Ground state of a quantum tree with seven Dirichlet ends

The wires are AB, BC, CD, CE, CF, EG, FH, HI, IJ, IL, JK, JM, LN, BO, EO, FO, HO, LO, MO, MO of length 1. On each, the Hamiltonian is −d²/dx². At an end marked O, ψ = 0. At the vertices A to N, ψ is continuous and its outgoing slopes add up to zero. Bound the lowest level λ₁.

Bounds are rounded outwards (lower ones down, upper ones up), and the tabulated energies are rounded up. Gaps come from the printed bounds.

The total length is 20, and cutting AB, CD, EG, JK or LN would isolate a part from O, so rearrangement onto an interval with one free end gives λ₁ ≥ π²/1600 ≥ 0.00616.

The torsion function w solves −w″ = 1. Its vertex values, named after the vertices, obey Σ(own − neighbour's)/ℓ = Σℓ/2, summed over a vertex's wires, of lengths ℓ:

2A − 2B = 1
−2A + 6B − 2C = 3
−B + 4C − D − E − F = 2
−2C + 2D = 1
−2C + 6E − 2G = 3
−2C + 6F − 2H = 3
−2E + 2G = 1
−2F + 6H − 2I = 3
−2H + 6I − 2J − 2L = 3
−2I + 6J − 2K − 2M = 3
−2J + 2K = 1
−2I + 6L − 2N = 3
−2J + 6M = 3
−2L + 2N = 1

So (A, B, C, D, E, F, G, H, I, J, K, L, M, N) = (1279, 1082, 1376, 1573, 1082, 979, 1279, 970, 1340, 1395, 1592, 1064, 662, 1261)/394.

wire | ℓ | w, with x from the first end | maximum | ∫w | ∫w²
AB | 1 | 1279/394 − x²/2 | 3.246 at A | 3.080 | 9.506
BC | 1 | 541/197 + 491x/394 − x²/2 | 3.492 at C | 3.203 | 10.305
CD | 1 | 688/197 + x − x²/2 | 3.992 at D | 3.826 | 14.658
CE | 1 | 688/197 − 97x/394 − x²/2 | 3.492 at C | 3.203 | 10.305
CF | 1 | 688/197 − 100x/197 − x²/2 | 3.492 at C | 3.072 | 9.523
EG | 1 | 541/197 + x − x²/2 | 3.246 at G | 3.080 | 9.506
FH | 1 | 979/394 + 94x/197 − x²/2 | 2.599 at x = 94/197 | 2.557 | 6.538
HI | 1 | 485/197 + 567x/394 − x²/2 | 3.401 at I | 3.015 | 9.164
IJ | 1 | 670/197 + 126x/197 − x²/2 | 3.606 at x = 126/197 | 3.554 | 12.635
IL | 1 | 670/197 − 79x/394 − x²/2 | 3.401 at I | 3.134 | 9.865
JK | 1 | 1395/394 + x − x²/2 | 4.041 at K | 3.874 | 15.030
JM | 1 | 1395/394 − 268x/197 − x²/2 | 3.541 at J | 2.694 | 7.546
LN | 1 | 532/197 + x − x²/2 | 3.201 at N | 3.034 | 9.226
BO | 1 | 541/197 − 885x/394 − x²/2 | 2.746 at B | 1.456 | 2.751
EO | 1 | 541/197 − 885x/394 − x²/2 | 2.746 at E | 1.456 | 2.751
FO | 1 | 979/394 − 391x/197 − x²/2 | 2.485 at F | 1.326 | 2.273
HO | 1 | 485/197 − 773x/394 − x²/2 | 2.462 at H | 1.314 | 2.234
LO | 1 | 532/197 − 867x/394 − x²/2 | 2.701 at L | 1.434 | 2.664
MO | 1 | 331/197 − 465x/394 − x²/2 | 1.680 at M | 0.923 | 1.089
MO | 1 | 331/197 − 465x/394 − x²/2 | 1.680 at M | 0.923 | 1.089

For a positive function, the least value of −w″/w is a lower bound (Barta), so λ₁ ≥ 1/max w ≥ 0.2474. As a trial state, w gives λ₁ ≤ ∫w/∫w² ≈ 50.16/148.7, at most 0.3374.

Grounding one more vertex (ψ = 0 there) gives a lowest level of at most λ₂. The new torsion function peaks at 4.011 for A, 171/43 for B, 3.869 for C, 115/29 for D, 171/43 for E, 175/47 for F, 4.011 for G, 7/2 for H, 97/26 for I, 85/22 for J, 3.925 for K, 3.889 for L, 83/21 for M and 3.944 for N. With H grounded it has A = 3, B = 5/2, C = 3, D = 7/2, E = 5/2, F = 3/2, G = 3, I = 40/19, J = 105/38, K = 62/19, L = 39/19, M = 27/19, N = 97/38 and peaks at D, so Barta gives λ₂ ≥ 0.285.

With more digits, the energy of w is 50.157/148.66 ≈ 0.3374, and its variance is 20/148.66 − 0.3374² ≈ 0.0207. Temple's inequality needs λ₂ above that energy, so 0.285 is of no use with w. Each further step solves −v″ = w and replaces w by v. The table gives its energy and variance, and Temple's bound both with λ₂ ≥ 0.285 and with λ₂ ≥ 0.398, which an exact count of levels proves.

step | upper | variance | lower, with 0.285 | with 0.398 | smaller gap/upper | time so far
1 | 0.3374 | 0.0207 | no bound | no bound | – | <1 ms
2 | 0.3329 | 0.00018 | no bound | 0.3301 | 0.84% | 3 ms
3 | 0.332771 | 7.7×10⁻⁶ | no bound | 0.33265 | 0.036% | 5 ms
4 | 0.332760 | 1.0×10⁻⁶ | no bound | 0.332744 | 0.0048% | 8 ms